Quantum Max Cut on a square orthobicupola

On 16 qubits, hᵢⱼ = (1 − SWAPᵢⱼ)/2 projects on a singlet. Bound the top eigenvalue λ of Σ hᵢⱼ over the 32 edges 1–2, 1–8, 1–9, 1–13, 2–3, 2–9, 2–13, 3–4, 3–10, 3–14, 4–5, 4–10, 4–14, 5–6, 5–11, 5–15, 6–7, 6–11, 6–15, 7–8, 7–12, 7–16, 8–12, 8–16, 9–10, 9–12, 10–11, 11–12, 13–14, 13–16, 14–15, 15–16.

Bounds are rounded outwards (lower ones down, upper ones up). Percentages come from the printed bounds, and the share of λ that the matching achieves is rounded down.

Any state's score bounds λ from below. A maximum cut, {1,2,5,6,10,12,14,16} | {3,4,7,8,9,11,13,15}, misses 1–2, 3–4, 5–6, 7–8, and scores 28/2 as a product state. Singlets on the matching 1–13, 2–9, 3–14, 4–10, 5–15, 6–11, 7–16, 8–12 leave 1/4 on the other edges, and score 8 + 24/4 = 14.

From above, a star of d edges has Σh ≤ (d+1)/2, so the positive parts of 2⟨h⟩ − 1 form a fractional matching. Its dual, yᵢ + yⱼ ≥ 1 with y = 1/2 on every vertex, gives λ ≤ (32 + 8)/2 = 20.

Squares of Hermitian operators are nonnegative, and expand by h² = h and {hᵢⱼ, hᵢₖ} = (hᵢⱼ + hᵢₖ − hⱼₖ)/2. Images are under the 16 symmetries generated by (1 2)(3 8)(4 7)(5 6)(10 12)(14 16), (9 13)(10 14)(11 15)(12 16) and (1 4)(2 3)(5 8)(6 7)(9 10)(11 12)(13 14)(15 16).
  (10 − 4(h₁,₂ + h₁,₉ + h₁,₁₃) − 5h₁,₈)² = 100 − 38(h₁,₂ + h₁,₉ + h₁,₁₃) − 45h₁,₈ − 10(h₂,₈ + h₈,₉ + h₈,₁₃) − 8(h₂,₉ + h₂,₁₃ + h₉,₁₃), weight 2, 8 images
  (5 − 2(h₁,₉ + h₂,₉ + h₉,₁₀ + h₉,₁₂))² = 25 − 10(h₁,₉ + h₂,₉ + h₉,₁₀ + h₉,₁₂) − 2(h₁,₂ + h₁,₁₀ + h₁,₁₂ + h₂,₁₀ + h₂,₁₂ + h₁₀,₁₂), weight 9, 8 images
The weighted sum is ≥ 0, with constant 8×2×100 + 8×9×25 = 3400. Dropping non-edges, each coefficient of −h should reach 182:
  1–2, 3–4, 5–6, 7–8: 2×2×38 + 2×9×2 = 188
  1–8, 2–3, 4–5, 6–7: 2×2×45 = 180, short by 2 each
  16 edges like 1–9: 2×38 + 2×8 + 9×10 = 182
  8 edges like 9–10: 2×9×10 = 180, short by 2 each
Since h ≤ 1, λ ≤ (3400 + 24)/182 < 18.8132.

Diagonalization certifies 17.4523 ≤ λ ≤ 17.4524. Measured from the lower end, the stars are 15% off and these squares 7.8%. At level k of a hierarchy, a semidefinite program finds the best sum of squares of degree-k polynomials in Paulis or swaps:
  Pauli level 1 (15 moments): λ ≤ 26.0001, 49% off
  swap level 1 (431 moments, 0.2 s): λ ≤ 17.7348, 1.6% off
  Pauli level 2 (431 moments, 0.6 s): λ ≤ 17.6527, 1.1% off

Uncertified ⟨h⟩ at swap level 1 (in brackets, the top eigenstate), for one edge of each symmetry class: 0.22 (0.13) on 1–2, 0.74 (0.76) on 1–8, 0.56 (0.57) on 1–9, 0.61 (0.60) on 9–10.

Total spin 8 scores 0. For each lower total spin S, the top eigenvalue, and its bound from swap level 1 with ⟨hS²⟩ = S(S+1)⟨h⟩ imposed:
  S = 7, irrep [15,1], dimension 16 − 1 = 15: x/2 ≈ 3.618, where x² − 10x + 20 = 0; bound 3.739
  S = 6, irrep [14,2], dimension 120 − 16 = 104: 6.937; bound 7.312
  S = 5, irrep [13,3], dimension 560 − 120 = 440: 9.831; bound 10.398
  S = 4, irrep [12,4], dimension 1820 − 560 = 1260: 12.292; bound 12.857
  S = 3, irrep [11,5], dimension 4368 − 1820 = 2548: 14.278; bound 14.811
  S = 2, irrep [10,6], dimension 8008 − 4368 = 3640: 15.822; bound 16.274
  S = 1, irrep [9,7], dimension 11440 − 8008 = 3432: 16.890; bound 17.248
  S = 0, irrep [8,8], dimension 12870 − 11440 = 1430: 17.452; bound 17.735
Only S = 0 has a bound reaching λ.

By the printed squares alone, the matching achieves 14/18.8132 ≥ 74.4% of λ.